Ground-state positivity for a cluster–Ising model on a single bond

Each site has a spin ½ with Pauli matrices X, Y, Z, and a string is a product of these. Without a trial state, bound ⟨O⟩ from below in every ground state, for
  (a) H = −X₁Z₂ − Z₁X₂ + 2Z₁Z₂
    O = X₁Z₂
  (b) H = −2X₁Z₂ − 2Z₁X₂ − X₁X₂
    O = X₁X₂
  (c) H = −2X₁Z₂ − 2Z₁X₂ + 3X₁X₂
    O = −X₁X₂

Lower bounds are rounded down. Percentages come from the rounded numbers as printed.

(a) No operator A can lower a ground state's energy E₀, so ⟨A†[H, A]⟩ = ⟨A†(H − E₀)A⟩ ≥ 0. Write Re for the Hermitian part. Squares have nonnegative means in any state. A commutator with H has mean 0 in any eigenstate. Take
  A₁ = 6Y₁ − 13iZ₁Z₂ − 17iX₁X₂ + 5iX₁Z₂
    [H, A₁] = −12iZ₁Z₂ − 28Y₁ − 8Y₂ + 12iX₁X₂ − 24iX₁Z₂
    Re(A₁†[H, A₁]) = −336 − 156X₁Z₂ − 96Y₁Y₂ + 444Z₁X₂ − 284Z₁Z₂ + 40X₁X₂
  A₂ = 2X₂ + 5iX₁Y₂ + 3Z₁ − iZ₁Y₂
    [H, A₂] = −4iX₁Y₂ − 14X₂ + 6iY₁Z₂ − 2Z₂ + 8iZ₁Y₂
    Re(A₂†[H, A₂]) = −56 + 96X₁Z₂ + 24Y₁Y₂ − 70Z₁X₂ − 36Z₁Z₂ − 16X₁X₂
  A₃ = 5X₁Z₂ + 2Z₁Z₂ − 2Y₁Y₂ − 5iY₁
    A₃†A₃ = 58 − 20Z₁X₂ + 50Z₁Z₂ + 8X₁X₂ − 20X₁Z₂
  i[H, Y₁]/2 = Z₁Z₂ − X₁X₂ + 2X₁Z₂, whose mean is 0
Let W = Re(A₁†[H, A₁]) + 4Re(A₂†[H, A₂]) + 8A₃†A₃ + 26(i[H, Y₁]/2), and compare it with O term by term:
operator | coefficient in W | in 120·O
X₁Z₂ | −156 + 4·96 + 8·(−20) + 26·2 = 120 | 120
Y₁Y₂ | −96 + 4·24 = 0 | 0
Z₁X₂ | 444 + 4·(−70) + 8·(−20) = 4 | 0
Z₁Z₂ | −284 + 4·(−36) + 8·50 + 26 = −2 | 0
X₁X₂ | 40 + 4·(−16) + 8·8 + 26·(−1) = 14 | 0
1 | −336 + 4·(−56) + 8·58 = −96 | 0
So 120·O = W + 96 − 4Z₁X₂ + 2Z₁Z₂ − 14X₁X₂. As ⟨W⟩ ≥ 0 and no string's mean exceeds 1 in size, ⟨O⟩ ≥ (96 − 4 − 2 − 14)/120 = 19/30 ≥ 0.6333.

Numerically (uncertified) the mean is 0.707, of which the bound proves 90%.

(b) Take
  A₁ = Y₂ + 4iX₁Z₂
    [H, A₁] = 4iX₁X₂ − 4iZ₁Z₂ − 2iX₁Z₂ − 8Y₂
    Re(A₁†[H, A₁]) = −16 + 4X₁Z₂ + 4Z₁X₂ + 34X₁X₂
  i[H, Y₂]/2 = −2X₁X₂ + 2Z₁Z₂ + X₁Z₂, whose mean is 0
  i[H, Y₁]/2 = 2Z₁Z₂ − 2X₁X₂ + Z₁X₂, whose mean is 0
Let W = 7Re(A₁†[H, A₁]) − 28(i[H, Y₂]/2) + 27(i[H, Y₁]/2):
operator | in W | in 240·O
X₁X₂ | 7·34 − 28·(−2) + 27·(−2) = 240 | 240
X₁Z₂ | 7·4 − 28 = 0 | 0
Z₁X₂ | 7·4 + 27 = 55 | 0
Z₁Z₂ | −28·2 + 27·2 = −2 | 0
1 | 7·(−16) = −112 | 0
So 240·O = W + 112 − 55Z₁X₂ + 2Z₁Z₂. Thus ⟨O⟩ ≥ (112 − 55 − 2)/240 = 11/48 ≥ 0.2291.

Numerically the mean is 0.243, of which the bound proves 94%.

(c) Take
  A₁ = 4Z₂ + 2iX₁Y₂ + 5X₁ − 9iZ₁Y₂
    [H, A₁] = −8X₂ − 48Z₂ − 20iY₁X₂ + 16iZ₁Y₂ − 24iX₁Y₂
    Re(A₁†[H, A₁]) = −384 − 404X₁Z₂ + 160Y₁Y₂ + 596Z₁X₂ − 232X₁X₂ − 112Z₁Z₂
  i[H, Y₂]/2 = −2X₁X₂ + 2Z₁Z₂ − 3X₁Z₂, whose mean is 0
  i[H, Y₁]/2 = 2Z₁Z₂ − 2X₁X₂ − 3Z₁X₂, whose mean is 0
Let W = Re(A₁†[H, A₁]) − 135(i[H, Y₂]/2) + 199(i[H, Y₁]/2):
operator | in W | in 360·O
X₁X₂ | −232 − 135·(−2) + 199·(−2) = −360 | −360
X₁Z₂ | −404 − 135·(−3) = 1 | 0
Y₁Y₂ | 160 | 0
Z₁X₂ | 596 + 199·(−3) = −1 | 0
Z₁Z₂ | −112 − 135·2 + 199·2 = 16 | 0
1 | −384 | 0
So 360·O = W + 384 − X₁Z₂ − 160Y₁Y₂ + Z₁X₂ − 16Z₁Z₂. Thus ⟨O⟩ ≥ (384 − 1 − 160 − 1 − 16)/360 = 103/180 ≥ 0.5722.

Numerically the mean is 0.600, of which the bound proves 95%.